H in a magnetic field of 1.5 and in a tube of radius 4: a lower bound from the local energy, built term by term

An electron moves at distance r from a charge 1 fixed at the origin, and at distance ρ from the z axis. A magnetic field of strength 1.5 is parallel to z. In the symmetric gauge, and with spin left out, it adds 1.5²/8 times the squared distance from the axis. A hard wall confines it to ρ ≤ 4. E is the lowest level with angular momentum 0 about the z axis. In atomic units
  H = −∇²/2 + V, with V = 9ρ²/32 − 1/r.
A large variational calculation gives E ≈ −0.185346 (computed). The task is to prove a lower bound without a basis set.

The configurations are 0 ≤ ρ ≤ r with ρ ≤ 4. The lowest state is unique and has no nodes, so it is a function of r and ρ. With Δ = ∇²,
  |∇r|² = 1, |∇ρ|² = 1, ∇r·∇ρ = ρ/r, Δr = 2/r, Δρ = 1/ρ.

The local energy of φ = exp(−S) is
  W = Hφ/φ = V + ΔS/2 − |∇S|²/2.
For any state ψ of this form, integration by parts gives ⟨ψ|H − W|ψ⟩ = ∫|∇ψ − ψ∇φ/φ|²/2 ≥ 0, so E ≥ inf W (Barta's inequality). Here S must be finite inside the region. It may have cusps, but no kink across a surface, which would add a delta function to W. W is concave in the coefficients of S, so optimizing them is a convex problem with one constraint for each configuration, and only a few constraints are active. Adding a multiple of f to S changes W at the rate Δf/2 − ∇S·∇f. It can raise the best bound by at most its coefficient times the sum of these rates, weighted by the active constraints' Lagrange multipliers. Limits are for ε → 0⁺. Where W diverges, the constraint is that its leading coefficient is not negative, and the rates are those of that coefficient. The rates use the printed coefficients. Multipliers and optimized values are only computed. The multipliers add up to 1, apart from those where W diverges, and negligible ones are left out. “Proved” means that W ≥ the bound, with its denominators cleared, was verified rigorously for all configurations by Bernstein subdivision. Proved bounds are rounded down, and the gaps and their percentages come from the bounds and E as printed.

Start with S = αr + β ln(16 − ρ²), for which
  W = (α − 1)/r − α²/2 + 9ρ²/32 − 2β/(16 − ρ²) + 2αβρ²/(r(16 − ρ²)) − 2(β² + β)ρ²/(16 − ρ²)².
With β = −0.93 and α = 1, E ≥ −0.4 is proved, which leaves a gap of 0.21 to the computed E.
At the optimum, the active constraints are:
  (1) r = 1/ε, ρ = 0 (far away, along the axis): W → −α²/2 − β/8, multiplier 0.718
  (2) r = 0.27, ρ = 0.27 (perpendicular to the axis): multiplier 0.28
  (3) r = 4, ρ = 3.9 (at 77° to the axis): multiplier 0.002
Constraint (2) lies on r = ρ, where
  W = (α − 1)/ρ + 9ρ²/32 − 2β/(16 − ρ²) − 2βρ²/(16 − ρ²)² − (α − 2βρ/(16 − ρ²))²/2.

Each new term comes from a scan of simple ones, with constants sized from the variational wave function. Every candidate in turn is added, with all the coefficients roughly optimized, and one is picked by how much of the gap it closes, with a penalty for a long Δf. The other candidates shown are sampled afterwards, favouring those that gain, but leaving out any that beat it or nearly tie. Pairs of the candidates shown are tried too, though some may be skipped. A pair is kept only if it looks clearly better than those tried that include the term picked and have no tiny coefficient. The search also tries dropping a term that it added earlier, or changing any constant in it. These tries are reported only when they are adopted.

Round 1. About 60 candidates are tried for a term γf, including these:
  f = rρ²/(1 + r), Δf = 4r/(1 + r) + 6ρ²/(r(1 + r)) − 8ρ²/(1 + r)² + 2rρ²/(1 + r)³.
  f = ρ³/(0.3 + r)², Δf = 9ρ/(0.3 + r)² − 16ρ³/(r(0.3 + r)³) + 6ρ³/(0.3 + r)⁴.
  f = ρ⁴/(3 + r), Δf = 16ρ²/(3 + r) − 10ρ⁴/(r(3 + r)²) + 2ρ⁴/(3 + r)³.
  f = r², Δf = 6. It makes ε²W → −2γ² at r = 1/ε, ρ = 0, so γ = 0.
  f = ln(0.3 + r), Δf = 2/(r(0.3 + r)) − 1/(0.3 + r)².
  f = ln(2 + ρ), Δf = 1/(ρ(2 + ρ)) − 1/(2 + ρ)². It makes εW → γ/4 at r = 0.5 + ε, ρ = ε, so γ ≥ 0.
With all the coefficients optimized again:
  f | rates at (1), (2), (3) | weighted sum | best γ | bound
  rρ²/(1 + r) | 2, 0.73, −68 | 1.5 | 0.25 | −0.231
  ρ³/(0.3 + r)² | 0, 0.67, −10 | 0.17 | 0.019 | −0.383
  ρ⁴/(3 + r) | 0, 0.14, −290 | −0.54 | −0.021 | −0.380
  ln(0.3 + r) | 0, 3.1, −2.3 | 0.86 | no gain (meaning under about 1% of what is left to gain)
  ln(2 + ρ) | +∞, 0.26, −1.7 | +∞ | 0.13 | −0.345
Keep rρ²/(1 + r), so that S = αr + β ln(16 − ρ²) + γrρ²/(1 + r).
With γ = 0.25, β = −0.24 and α = 1.08, E ≥ −0.234 is proved, which leaves a gap of 0.049.
At the optimum, the active constraints are:
  (1) r = 0.68, ρ = 0 (along the axis): W = −α²/2 + 25α/17 − β/8 + 17γ/21 − 25/17, multiplier 0.731
  (2) r = 1.43, ρ = 1.43 (perpendicular to the axis): multiplier 0.26
  (3) r = 3.7, ρ = 3.7 (perpendicular to the axis): multiplier 0.009
Constraint (1) lies on ρ = 0, where
  W = (α − 1)/r − α²/2 − β/8 + 2γr/(1 + r).

Round 2. About 60 candidates are tried for a term δf, including these:
  f = ρ²/(r(1 + r)), Δf = 4/(r(1 + r)) − 4ρ²/(r³(1 + r)) − 4ρ²/(r²(1 + r)²) + 2ρ²/(r(1 + r)³).
  f = ρ⁴, Δf = 16ρ².
  f = ρ, Δf = 1/ρ. It makes εW → δ/2 at r = 0.5 + ε, ρ = ε, so δ ≥ 0.
  f = ρ⁴/(0.3 + r), Δf = 16ρ²/(0.3 + r) − 10ρ⁴/(r(0.3 + r)²) + 2ρ⁴/(0.3 + r)³.
  f = rρ², Δf = 4r + 6ρ²/r. It makes ε²W → −δ²/2 at r = 1/ε + 0.5, ρ = 0.5, so δ = 0.
With all the coefficients optimized again:
  f | rates at (1), (2), (3) | weighted sum | best δ | bound
  ρ²/(r(1 + r)) | 1.8, −0.52, −0.21 | 1.2 | 0.026 | −0.211
  ρ⁴ | 0, −2.8, −590 | −6.0 | −0.0025 | −0.224
  ρ | +∞, −1.3, −3.3 | +∞ | 0.018 | −0.218
  ρ⁴/(0.3 + r) | 0, −3.4, −120 | −2.0 | −0.011 | −0.219
Keep ρ²/(r(1 + r)), so that S = αr + β ln(16 − ρ²) + γrρ²/(1 + r) + δρ²/(r(1 + r)).
With δ = 0.026, γ = 0.27, β = −0.03 and α = 1.046, E ≥ −0.212 is proved, which leaves a gap of 0.027.
At the optimum, the active constraints are:
  (1) r = 1.17, ρ = 1.17 (perpendicular to the axis): multiplier 0.57
  (2) r = 0.68, ρ = 0 (along the axis): W = −α²/2 + 25α/17 − β/8 + 17γ/21 + 625δ/357 − 25/17, multiplier 0.31
  (3) r = 0.34, ρ = 0.34 (perpendicular to the axis): multiplier 0.12
  (4) r = 4, ρ = 4 − ε (at the wall, perpendicular to the axis): ε²W → −β²/2 − β/2, multiplier 0.0018

Round 3. About 60 candidates are tried for a term ηf, including these:
  f = ρ³/(3 + r)², Δf = 9ρ/(3 + r)² − 16ρ³/(r(3 + r)³) + 6ρ³/(3 + r)⁴.
  f = ρ⁶, Δf = 36ρ⁴.
  f = ρ⁴/(0.5 + r²), Δf = 16ρ²/(0.5 + r²) − 22ρ⁴/(0.5 + r²)² + 8r²ρ⁴/(0.5 + r²)³.
  f = ρ⁴/(0.3 + r).
  f = ln(3 + r), Δf = 2/(r(3 + r)) − 1/(3 + r)².
  f = ρ⁴.
  f = ln(5 + r²), Δf = 6/(5 + r²) − 4r²/(5 + r²)².
With all the coefficients optimized again:
  f | rates at (1), (2), (3), (4) | weighted sum | best η | bound
  ρ³/(3 + r)² | −0.12, 0, 0.081, 0 | −0.059 | −0.42 | −0.2045
  ρ⁶ | 14, 0, 0.21, 0 | 8.0 | 0.000063 | −0.2108
  ρ⁴/(0.5 + r²) | −1.7, 0, 0.88, 0 | −0.86 | −0.017 | −0.2045
  ρ⁴/(0.3 + r) | −0.82, 0, 0.78, 0 | −0.37 | −0.0086 | −0.2095
  ln(3 + r) | −0.18, 0.078, 0.50, 0 | −0.018 | −0.51 | −0.2042
  ρ⁴ | 1.5, 0, 0.75, 0 | 0.95 | 0.0014 | −0.2102
  ln(5 + r²) | −0.14, 0.26, 0.43, 0 | 0.052 | 0.16 | −0.2051
Keep ln(3 + r), so that S = αr + β ln(16 − ρ²) + γrρ²/(1 + r) + δρ²/(r(1 + r)) + η ln(3 + r).
With η = −0.5, δ = 0.02, γ = 0.24, β = −0.2 and α = 1.19, E ≥ −0.2052 is proved, which leaves a gap of 0.020.
At the optimum, the active constraints are:
  (1) r = 1.2, ρ = 1.2 (perpendicular to the axis): multiplier 0.55
  (2) r = 0.735, ρ = 0 (along the axis): multiplier 0.33
  (3) r = 0.23, ρ = 0.23 (perpendicular to the axis): multiplier 0.09
  (4) r = 1/ε, ρ = 0 (far away, along the axis): W → −α²/2 − β/8 + 2γ, multiplier 0.03

Round 4. About 60 candidates are tried for a term ζf, including these:
  f = ρ⁴/(3 + r)⁴, Δf = 16ρ²/(3 + r)⁴ − 40ρ⁴/(r(3 + r)⁵) + 20ρ⁴/(3 + r)⁶.
  f = ρ⁴/(1 + r)⁴, Δf = 16ρ²/(1 + r)⁴ − 40ρ⁴/(r(1 + r)⁵) + 20ρ⁴/(1 + r)⁶.
  f = ρ³/r, Δf = 9ρ/r − 6ρ³/r³.
  f = ρ⁴/(0.3 + r).
  f = ρ³/(3 + r)².
With all the coefficients optimized again:
  f | rates at (1), (2), (3), (4) | weighted sum | best ζ | bound
  ρ⁴/(3 + r)⁴ | −0.0093, 0, 0.0028, 0 | −0.0049 | −1.1 | −0.1998
  ρ⁴/(1 + r)⁴ | −0.20, 0, 0.088, 0 | −0.10 | −0.096 | −0.1987
  ρ³/r | −2.1, 0, 1.0, 0 | −1.1 | −0.012 | −0.1998
  ρ⁴/(0.3 + r) | −1.1, 0, 0.51, 0 | −0.56 | −0.0045 | −0.2020
  ρ³/(3 + r)² | −0.13, 0, 0.071, 0 | −0.065 | −0.17 | −0.1981
Keep ρ³/(3 + r)², so that S = αr + β ln(16 − ρ²) + γrρ²/(1 + r) + δρ²/(r(1 + r)) + η ln(3 + r) + ζρ³/(3 + r)².
With ζ = −0.17, η = −0.6, δ = 0.015, γ = 0.264, β = −0.21 and α = 1.2166, E ≥ −0.1987 is proved, which leaves a gap of 0.013.

In all, S = 1.2166r − 0.21 ln(16 − ρ²) + 0.264rρ²/(1 + r) + 0.015ρ²/(r(1 + r)) − 0.6 ln(3 + r) − 0.17ρ³/(3 + r)²
gives E ≥ −0.1987. The gap is 6.2% of the first one. Optimized, all the terms give −0.1981, and leaving out one that was added earlier would give:
  without rρ²/(1 + r): −0.379
  without ρ²/(r(1 + r)): −0.210
  without ln(3 + r): −0.2046